The saturation field of the periodic Anderson model on the chain

Spin-½ electrons move on an infinite one-dimensional lattice. Each site i also has a second orbital, labelled i′. The bonds are j–(j+1). Each site has two bonds.

  H = −Σ_bonds t T_ij + Σ_sites [U₂ d_i′ + ε′ n_i′ − v T_ii′],

with T_ij = Σ_σ (c†_iσ c_jσ + h.c.), n_i = n_i↑ + n_i↓ and d_i = n_i↑ n_i↓. Here t = 1, U₂ = 6, ε′ = −3 and v = 1. There are n = 2 electrons per site. A field adds −ω times the total Sᶻ. What is the least ω = ω_c at which the state with all spins up is a ground state?

Bounds are rounded outwards (lower ones down, upper ones up), and Lanczos's values of Δ up; a tiny safety margin can shift even round values. Percentages come from the printed bounds.

A lower bound on ω_c. The polarized state cannot hop, and is an eigenstate of H with energy −3 per site. If one flipped spin changes H by Δ, a dilute gas of them wins for ω < −Δ. Apply S⁻_i, summed over the cells R with phase exp(ikR) at k = π. Lanczos's recursion from this state has the diagonal elements 0, 0.6, 317/180, 93605/74124, ≈2.3788 and squared couplings 10, 8.64, 10295/1296, ≈10.163. Numbers marked ≈ are rounded from exact fractions, which the later steps use. Two vectors give Δ = 0.3 − √(0.09 + 10) ≤ −2.8764, and further ones −3.6924, −3.9698 and −4.1123.
A larger basis has every configuration, up to translation, that H reaches in a few steps from a flip within one site. With 98 of them, the lowest Δ is about −1.123 at k = 0, −1.582 at π/6, −2.465 at π/3, −3.244 at π/2, −3.847 at 2π/3, −4.228 at 5π/6 and −4.359 at π. At k = π the proved bounds are:
steps | configurations | ω_c is at least
1 | 10 | 3.2693
2 | 18 | 3.8752
3 | 26 | 4.0963
4 | 34 | 4.2001
6 | 50 | 4.2911
9 | 74 | 4.3395
12 | 98 | 4.3585
The flip can also fall apart. A hole at k = π changes H by at most −2.1925, and a distant down electron at k = 0 by at most −2.1925, so ω_c ≥ 4.385, which is better.

An upper bound. Spread the terms of one cell of H − ωSᶻ over equivalent places in a cluster operator h. The whole is then a positive sum of symmetric copies of h, so if all spins up is lowest in each, it is an exact ground state. The table has the least ω for which this was proved, with each type of term's total shared equally and with the shares optimized.
row | sites | bonds | equal weights | optimized | excess over 4.385 | seconds
(a) | 0 1 | 1 | 4.395 | 4.395 | 0.23% | 0.1
(b) | 0 1 2 | 2 | 4.626 | 4.392 | 0.16% | 0.6
(c) | 0 1 2 3 | 3 | 4.694 | 4.390 | 0.11% | 22

Row (a), with sites numbered from 1 as listed, has bonds 12. At ω = 4.4, take
  h = −(T_11′ + T_22′)/2 − T_12 + 6(d_1′ + d_2′)/2 − 3(n_1′ + n_2′)/2 − 4.4(Sᶻ_1 + Sᶻ_2)/2 − 4.4(Sᶻ_1′ + Sᶻ_2′)/2.
All spins up has −7.4. With Sᶻ lower by ½, 1, 3/2, … the lowest levels exceed that by about 0.004, 0.003, 1.68, 2.16, 3.88, 4.40, 6.60, 8.80. So ω_c ≤ 4.4. The table's 4.395 has a separate certificate, not shown, with less rounded coefficients.

Result: 4.385 ≤ ω_c ≤ 4.39. So no larger complex can lie more than 0.005 per flip below the best of the trial states. The upper bound comes from row (c), by a separate certificate that is not shown.